Rydberg blockade on a king's graph with vacancies (12 atoms), at detuning Δ = −1

12 atoms sit on a square grid of spacing 1 (dots are empty):
  1  2  3  4  5
  6  7  .  8  .
  .  9 10 11 12
A radius of 1.6 blockades 22 pairs: 1–2, 1–6, 1–7, 2–3, 2–6, 2–7, 3–4, 3–7, 3–8, 4–5, 4–8, 5–8, 6–7, 6–9, 7–9, 7–10, 8–10, 8–11, 8–12, 9–10, 10–11, 11–12. No such pair may be doubly excited. In units of half the Rabi frequency, H = −Σ σˣᵢ − Δk on the allowed configurations, where k counts excited atoms and Δ = −1. Bound the lowest energy E₀.

Bounds, including those on Hψ/ψ, ⟨k⟩ and the cliques' levels, are rounded outwards (lower ones down, upper ones up). Widths come from the printed bounds.

Keeping the blockade only inside the cliques {1,2,6,7}, {3,4,8}, {5}, {9,10}, {11,12} enlarges the space, which can only lower the energy. Each clique is then a superatom whose drive grows as √size, with lowest level −(−1 + √(1 + 4×4))/2 > −1.562, −(−1 + √(1 + 4×3))/2 > −1.303, −(−1 + √(1 + 4×2))/2 = −1 and −(−1 + √(1 + 4×1))/2 > −0.619, so E₀ ≥ −1.562 − 1.303 − 2×1 − 0.619 = −5.484.

Off-diagonal elements are ≤ 0, so E₀ ≥ min Hψ/ψ for any ψ > 0 (Barta). The N(k) configurations with k excitations leave at most F(k) atoms free to be excited. Take ψ = 0.47ᵏ. Then Hψ/ψ (last column) is lowest for an excited set that leaves the most free:
k | N | such a set | its free atoms | F | −k/0.47 + k − 0.47F ≥
0 | 1 | {} | {1…12} | 12 | −5.64
1 | 12 | {5} | {1,2,3,6,7,9,10,11,12} | 9 | −5.36
2 | 44 | {5,12} | {1,2,3,6,7,9,10} | 7 | −5.55
3 | 57 | {1,3,5} | {9,10,11,12} | 4 | −5.27
4 | 28 | {1,3,5,9} | {11,12} | 2 | −5.46
5 | 4 | {1,3,5,9,11} | {} | 0 | −5.64
So this ψ gives E₀ ≥ −5.64. From above, ψ = 0.4ᵏ weights the rows by N×0.16ᵏ ≈ 1, 1.92, 1.13, 0.233, 0.0184, 0.000419. The unrounded weights give ⟨k⟩ ≥ 1.151, so E₀ ≤ −(−1 + 2/0.4)⟨k⟩ ≤ −4.60.

Now let ψ be any function of k. Barta gives E₀ ≥ −5.45 if every ratio r(k) = ψ(k+1)/ψ(k) has F(k)r(k) ≤ 5.45 + k − k/r(k−1). Rounding each down:
  r(0) = 5.45/12 → 0.4541
  r(1) = (5.45 + 1 − 1/0.4541)/9 → 0.4719
  r(2) = (5.45 + 2 − 2/0.4719)/7 → 0.4588
  r(3) = (5.45 + 3 − 3/0.4588)/4 → 0.4778
  r(4) = (5.45 + 4 − 4/0.4778)/2 → 0.5391
and finally 5.45 + 5 − 5/0.5391 ≈ 1.2 ≥ 0. This is a tridiagonal eigenproblem with squared off-diagonals (k+1)F(k) = 12, 18, 21, 16, 10. Rayleigh's upper bound replaces F(k) by its mean (k+1)N(k+1)/N(k), giving 12, 2²×44/12 ≈ 14.7, 3²×57/44 ≈ 11.7, 4²×28/57 ≈ 7.86, 5²×4/28 ≈ 3.57.

Or each excited atom brings its own factor:
atoms | neighbours | factor | true occupation ≈
5 | 5: {4,8} | 0.55 | 0.18
12 | 12: {8,11} | 0.48 | 0.17
1 | 1: {2,6,7} | 0.41 | 0.13
4 | 4: {3,5,8} | 0.39 | 0.10
9 | 9: {6,7,10} | 0.5 | 0.13
11 | 11: {8,10,12} | 0.47 | 0.11
2 | 2: {1,3,6,7} | 0.39 | 0.08
3 | 3: {2,4,7,8} | 0.55 | 0.12
6 | 6: {1,2,7,9} | 0.41 | 0.08
10 | 10: {7,8,9,11} | 0.49 | 0.11
7 | 7: {1,2,3,6,9,10} | 0.28 | 0.03
8 | 8: {3,4,5,10,11,12} | 0.27 | 0.03
Of the 146 configurations, none is worse than the first of these three:
  {7,8} excited, none free: 2 − 1/0.28 − 1/0.27 ≥ −5.276
  {2,8,9} excited, none free: 3 − 1/0.39 − 1/0.27 − 1/0.5 ≥ −5.268
  {4,7,11} excited, none free: 3 − 1/0.39 − 1/0.28 − 1/0.47 ≥ −5.264
So E₀ ≥ −5.276, against −5.64 with one factor.

Barta's and Rayleigh's bounds, each optimized separately, with parameters counted after symmetry and widths relative to the 4.6973 that driving provably gains:
  ψ(k), from the two tridiagonal eigenvalues (5 parameters): [−5.4452, −4.6150], 18%
  a factor per excited atom (12 parameters): [−5.2022, −4.6904], 11%
  × a function of k (16 parameters): [−4.9052, −4.6930], 4.5%
  × a factor per free atom (25 parameters): [−4.7207, −4.6972], 0.50%
  × pair factors at distance 2 in the blockade graph (44 parameters): [−4.7096, −4.6973], 0.26%
  eigenvector (all 146 configurations): [−4.6974, −4.6973]

Eigenvectors also give E₀ ≥ −4.3962 at Δ = −1.25 and −5.0333 at −0.75. By concavity in Δ, the ground state's ⟨k⟩ lies between 4(4.6973 − 4.3962) = 1.2044 and 4(5.0333 − 4.6973) = 1.344.